A moment bootstrap for the extended Hubbard model of polyphenanthrene

An infinite chain of C4H2 units is modelled by one π orbital on each of the sites A, B, C, D (carbon). Each cell's bonds, with the far end's cell offset in brackets, are of four types:
  α: C–D, with t = 2.6
  β: A–B, with t = 2.4
  γ: A–C, D–B(1), with t = 2.2
  δ: B–A(1), with t = 2.2
Coordination numbers are 3 for A and B, and 2 for C and D.

  H = Σ_bonds [−t T_ij + V q_i q_j] + Σ_sites (U/2) q_i²,

with T_ij = Σ_σ (c†_iσ c_jσ + h.c.) and q_i = n_i − 1. Here V = 2 and U = 6. Energies are in eV. There is n = 1 electron per site, and e is the ground-state energy per site. Which families of operators raise the lower bound on e most?

Bounds on e are rounded outwards (lower ones down, upper ones up). Gaps and percentages come from the rounded bounds.

For any operators O_a, the matrix ⟨O_a† O_b⟩ is positive semidefinite. The expectation values (moments) of a ground state averaged over the symmetries of H, particle–hole included, obey this. So the least energy of all symmetric moments that do, and that have the given density, is a lower bound, which a sum of squares certifies. Sites are named by position, so B1 is site B of cell 1. The equations of motion
  [c↑(A1), H] = −2.2 [c↑(B0) + c↑(C1)] + 6(n↓(A1) − ½) c↑(A1) − 2.4 c↑(B1) + 2 [q(B0) + q(B1) + q(C1)] c↑(A1),
  [c↑(C0), H] = −2.2 c↑(A0) + 6(n↓(C0) − ½) c↑(C0) − 2.6 c↑(D0) + 2 [q(A0) + q(D0)] c↑(C0)
suggest which O to try.

Positive density matrices on single bonds, kept throughout, give e ≥ −5.5554. At that optimum the amplitudes g = ⟨c†_i↑ c_j↑⟩ around site A have Σg² = 3 × 0.4995² ≈ 0.749, above Pauli's limit ⟨n↑⟩(1 − ⟨n↑⟩) = 0.500 × 0.500 ≈ 0.250. Operators are taken from windows: those of radius 0 to 3, counted in bonds, around the site C0 hold 1, 3, 6 and 11 sites. Taking as O every c_i and c†_i in the largest window gives −3.3147. That optimum has Σg² = 0.277² + 0.285² + 0.241² ≈ 0.216. The site is empty, spin up, spin down or doubly occupied with probabilities 0.078, 0.422, 0.422 and 0.078, for which Cauchy–Schwarz allows 0.422(√0.078 + √0.078)² ≈ 0.132, so no state has these moments. Adding b_iσ = (2n_i,−σ − 1)c_iσ gives −3.1613. With windows of radius 0, 1, 2 and 3 this bound is −5.5554, −4.6119, −3.2670 and −3.1613.

Upper bounds come from trial states. Uncorrelated sites, filled at random so as to minimize just the on-site terms, have energy 0. A Hartree–Fock state with no appreciable local spins and about equal densities on equivalent sites gives e ≤ −2.3023. Matrix-product states of bond dimension 16, 40 and 100 give e ≤ −2.3331, −2.4310 and −2.4422. A gap is the distance from a lower bound to −2.4422, relative to the energy 2.4422 gained over the uncorrelated sites.

Each round now tries every remaining family and keeps the best. One-site operators fill the window of radius 3, and the others that of radius 2, which has 5 bonds. Here a pair i, j is a bond; a triple i, j, k is any three connected sites; l is two bonds from i; ñ_i = n_i − 1; S is the spin. Adjoints and all spin components are included. The 3-site ρ is the density matrix of the sites A0 C0 D0, A0 B0 C0, A0 B0 A1 and B0 A1 C1. A ground state also has ⟨[H, O]⟩ = 0, which is tried for number-conserving O of low degree whose equation needs no new moments. Each entry is the rise of the rounded lower bound, in percent of the distance 0.7191 from −3.1613 to the upper bound, and 0 stands for anything under 0.05.
family | new moments at first | round 1 | round 2 | round 3 | round 4 | round 5 | round 6
{n_i, n_i², S_i, c†_i c_j} | 126 | 58.7 | 1.3 | 0.8 | 0.1 | 0.3 | 0.3
{c_i c_i, c_i c_j} | 39 | 0 | 0 | 0 | 0 | 0 | 0
ñ_i c_j | 80 | 71.7 | kept | kept | kept | kept | kept
S_i c_j | 90 | 24.9 | 5.1 | kept | kept | kept | kept
c†_i c_j c_j | 76 | 3.2 | 2.4 | 1.7 | 1.1 | 0.9 | kept
S_i S_j | 23 | 0 | 0 | 0 | 0 | 0 | 0
S_i b_j | 90 | 22.6 | 2.1 | 1.6 | 0.6 | 0.7 | 0.3
ñ_i b_j | 80 | 27.0 | 4.2 | 1.3 | 0.5 | 0.3 | 0.3
c†_i c_j c_k | 292 | 9.8 | 4.6 | 5.6 | kept | kept | kept
S_i c_l | 121 | 0 | 1.1 | 1.0 | 0.7 | 0.8 | 0.8
3-site ρ | 152 | 41.8 | 2.6 | 1.4 | 0.4 | 0.3 | 0.1
⟨[H, O]⟩ = 0 | 0 | no equations | 0.8 | 0.4 | 1.3 | kept | kept
Once ñ_i c_j is in, the gain from S_i c_l grows from 0% to 1.1%. Most of what {n_i, n_i², S_i, c†_i c_j} offered in round 1 is also supplied by ñ_i c_j. Most of what 3-site ρ offered in round 1 is also supplied by ñ_i c_j.

In the ladder each row adds to those above it. The last columns are some uncertified means at one optimum. Sums and limits use their unrounded values.
added | moments | largest matrix | seconds for this solve alone | lower bound | gap | q_i² on A and B | q_i² on C and D | T_ij on β | T_ij on γ | T_ij on δ | Σg² | its Cauchy–Schwarz limit
bonds only | 26 | 4 | <0.1 | −5.5554 | 127% | 0.479 | 0.479 | 1.998 | 1.998 | 1.998 | 0.749 | 0.250
c_i | 36 | 11 | <0.1 | −3.3147 | 36% | 0.156 | 0.156 | 1.109 | 1.138 | 0.966 | 0.216 | 0.132
b_i | 68 | 22 | <0.1 | −3.1613 | 29% | 0.457 | 0.457 | 1.159 | 1.031 | 0.998 | 0.213 | 0.248
ñ_i c_j | 148 | 32 | 0.1 | −2.6460 | 8.3% | 0.414 | 0.381 | 1.124 | 0.994 | 0.986 | 0.201 | 0.243
S_i c_j | 256 | 42 | 0.2 | −2.6096 | 6.9% | 0.423 | 0.380 | 1.130 | 0.994 | 0.979 | 0.201 | 0.244
c†_i c_j c_k | 657 | 72 | 0.9 | −2.5695 | 5.2% | 0.423 | 0.388 | 1.125 | 0.992 | 0.976 | 0.200 | 0.244
⟨[H, O]⟩ = 0 | 657 | 72 | 0.9 | −2.5601 | 4.8% | 0.431 | 0.389 | 1.124 | 0.962 | 0.996 | 0.199 | 0.245
c†_i c_j c_j | 800 | 82 | 1 | −2.5533 | 4.5% | 0.430 | 0.387 | 1.123 | 0.962 | 0.992 | 0.198 | 0.245
S_i c_l | 1083 | 94 | 2 | −2.5477 | 4.3% | 0.432 | 0.389 | 1.120 | 0.965 | 0.985 | 0.197 | 0.245
all the others at once | 1742 | 114 | 6 | −2.5403 | 4.0% | 0.435 | 0.392 | 1.120 | 0.960 | 1.000 | 0.198 | 0.246
A spin with three neighbours has Σ_j S_i·S_j ≥ −1.25. In the row 'ñ_i c_j', site A holds a spin with probability 0.586, which allows −0.733, yet the sum is −0.767. The later rows respect this to 0.01 at that site.

From the bound −2.5477 after round 6, leaving out ñ_i c_j costs 0.3397; c_i costs 0.1409; b_i costs 0.0584; c†_i c_j c_k costs 0.0347; S_i c_j costs 0.0238; ⟨[H, O]⟩ = 0 costs 0.0092; c†_i c_j c_j costs 0.0065; S_i c_l costs 0.0056.

The gap 0.0981 of the best bound splits among the terms of H by the difference of their uncertified means:
term | coefficient per site | mean in the bound | in the best trial state | part of the gap
q_i² on A and B | 1.5 | 0.4352 | 0.4232 | −0.0180
q_i² on C and D | 1.5 | 0.3924 | 0.3899 | −0.0038
T_ij on α bonds | −0.65 | 1.5366 | 1.5471 | −0.0068
q_i q_j on α bonds | 0.5 | −0.2619 | −0.2544 | 0.0038
T_ij on β bonds | −0.6 | 1.1197 | 1.2411 | −0.0728
q_i q_j on β bonds | 0.5 | −0.2215 | −0.1932 | 0.0142
T_ij on γ bonds | −1.1 | 0.9596 | 0.9176 | 0.0462
q_i q_j on γ bonds | 1 | −0.1611 | −0.1299 | 0.0312
T_ij on δ bonds | −0.55 | 1.0003 | 0.8817 | 0.0652
q_i q_j on δ bonds | 0.5 | −0.2048 | −0.1271 | 0.0389

Result: −2.5403 ≤ e ≤ −2.4422 eV, a gap of 4.0%. The best mean-field energy found, −2.3023, is too high by 0.1399 to 0.2380.